Extended Bose–Hubbard model on the four-dimensional hypercubic lattice at fixed chemical potential: moment bootstrap

Each site of the infinite four-dimensional hypercubic lattice holds any number of bosons, n = b†b. A site has 8 neighbours.
H = −Σ_⟨ij⟩ (b_i†b_j + h.c.) + (3/2) Σ_⟨ij⟩ n_i n_j + 20 Σ n_i(n_i − 1) − 21 Σ n_i.
Bound e, the lowest energy per site over all particle numbers.

Bounds and proved ranges are rounded outwards (lower ends down, upper ends up). Gaps come from the rounded bounds.

For a first lower bound, dropping (b_i − b_j)†(b_i − b_j) ≥ 0 and n_i n_j ≥ 0 from every bond leaves 20n(n − 1) − 29n on each site. For n = 0, 1, 2, … this convex function starts 0, −29, −18, 33, so e ≥ −29.

Trial states give the upper bounds −15.34 from a mean-field product with ⟨n⟩ = 0.93 and |⟨b⟩| = 0.53; −15.41 from a product of clusters of 4 sites.

The bootstrap works with the moments of a large periodic lattice's ground state, which stays a ground state when averaged over the space group, complex conjugation and the global phase. Let 1 be a neighbour of site 0, and average over the choices. Then
e = −21⟨n⟩ + 20⟨b†²b²⟩ − 8⟨b₀†b₁⟩ + 6⟨n₀n₁⟩.
Minimizing this under constraints that the ground state obeys gives a lower bound. For any operators O, the matrix ⟨O†O′⟩ is positive (positivity), and ⟨[H, O]⟩ = 0 (stationarity). As no O can lower the energy, the matrix G(O, O′) = ½⟨O†[H, O′] + O′†[H, O]⟩ is positive too (stability). For example,
G(b, b) = 21⟨n⟩ − 40⟨b†²b²⟩ + 8⟨b₀†b₁⟩ − 12⟨n₀n₁⟩
G(b†, b†) = −21 + 71⟨n⟩ + 40⟨b†²b²⟩ − 8⟨b₀†b₁⟩ + 12⟨n₀n₁⟩
G(n, n) = 8⟨b₀†b₁⟩
G(b², b²) = 2⟨b†²b²⟩ − 80⟨b†³b³⟩ + 16⟨b₀†²b₀b₁⟩ − 24⟨b₀†²b₁†b₀²b₁⟩
G(b†b², b†b²) = −19⟨b†²b²⟩ − 99⟨b†³b³⟩ − 40⟨b†⁴b⁴⟩ + 16⟨b₀†²b₀b₁⟩ − 12⟨b₀†²b₁†b₀²b₁⟩ + 8⟨b₀†³b₀²b₁⟩ − 12⟨b₀†³b₁†b₀³b₁⟩
G(b†², b†²) = −4 + 520⟨n⟩ + 478⟨b†²b²⟩ + 80⟨b†³b³⟩ − 32⟨b₀†b₁⟩ + 96⟨n₀n₁⟩ − 16⟨b₀†²b₀b₁⟩ + 24⟨b₀†²b₁†b₀²b₁⟩
G(b, b†b²) = −19⟨b†²b²⟩ − 40⟨b†³b³⟩ + 8⟨b₀†²b₀b₁⟩ − 12⟨b₀†²b₁†b₀²b₁⟩

The first rung is positivity for the operators 1, b₀², b₀³, and b, b† and n on site 0 and its 8 neighbours. Later rungs add stationarity and stability, which grow with the moments in use, and these groups of operators with their adjoints (not counting any that the first rung has):
hops (16 operators): b_i†b_j, n_j on bonds at site 0
cubics (82 operators): b_i, n_i b_i, n_i b_j, b_i†b_j² on the hops' bonds
pairs (33 operators): b_i², b_i b_j there
quartics (49 operators): b_i†²b_i², b_i†²b_i b_j, n_i n_j there
integers: ⟨O†(n₀ − m)(n₀ − m − 1)O′⟩ is positive, for m = 0…3 and O of degree 2 or less
Each dual certificate is checked in interval arithmetic. Its residual is controlled by a priori bounds ⟨b†ᵏbᵏ⟩ ≤ 1.8, 1.3, 0.42, 0.23, … for k = 1, 2, …, which follow from G(bᵏ, bᵏ) ≥ 0.

Each row keeps the earlier constraints. Where there was a choice, the first column shows the gap that each candidate would leave, and the best was taken. Gaps to −15.41 are relative to the size of the best trial state's hopping energy, which is 2.26.
gap if added | added | moments | largest matrix | e ≥ | gap | seconds (other candidates excluded)
– | first rung | 9 | 10 | −23.01 | 336% | 0.02
– | stationarity and stability | 23 | 10 | −23.01 | 336% | 0.02
hops 96%, cubics 77%, pairs 336%, quartics 336%, integers 313% | cubics | 61 | 50 | −17.15 | 77% | 0.1
hops 50%, pairs 68%, quartics 55%, integers 77% | hops | 100 | 50 | −16.54 | 50% | 0.2
pairs 47%, quartics 42%, integers 44% | quartics | 511 | 75 | −16.37 | 42% | 3
pairs 40%, integers 37% | integers | 511 | 75 | −16.24 | 37% | 3
– | pairs | 511 | 75 | −16.22 | 36% | 3
The last rung has 24 stationarity equations. Its gap is 81% without stability, 43% without quartics, 43% without hops, 41% without cubics, 40% without integers, 37% without pairs and still 36% without stationarity.

Some optimal moments of the first and last rungs follow. They are uncertified, and quantities at an optimum use their unrounded values. Extremizing a moment on the last rung, with the energy held below the best trial state's, proves a range for it. A dash marks a first-rung moment that isn't in e.
moment | first rung | last rung | proved range
⟨n⟩ | 1.00 | 0.96 | 0.81 to 1.02
⟨b†²b²⟩ | 0.00 | 0.08 | 0.01 to 0.12
⟨b₀†b₁⟩ | 1.00 | 0.40 | 0.08 to 0.47
⟨n₀n₁⟩ | 1.00 | 0.90 | 0.59 to 1.03
⟨b†³b³⟩ | – | 0.0023 | −0.0001 to 0.0052
At the last optimum, G(b, b†b²)² ≤ G(b, b) G(b†b², b†b²) reads 0.952² ≤ 9.14 × 0.520. The bounds leave open whether the density is exactly 1. In all, −16.22 ≤ e ≤ −15.41. Fitted to the last rung's moments, the operator A ≈ b₀ + 3.75n₀b₀ − 0.2 Σ_j b_j + 0.09n₀ Σ_j b_j − 0.47 Σ_j n_j b_j has ⟨A†A⟩ = 0.023 before rounding, against 0.96 for its first term alone, so its square is a nearly tight constraint.

With stationarity, stability, cubics, hops and quartics added, at other chemical potentials:
coefficient of Σ n | e ≥ | trial state's e | ⟨n⟩
−1 | −2.14 | −1.70 | 0.27 to 0.56
−11 | −7.89 | −7.12 | 0.55 to 0.88
−31 | −26.04 | −25.40 | 0.92 to 1.14
−41 | −37.00 | −36.11 | 1.02 to 1.36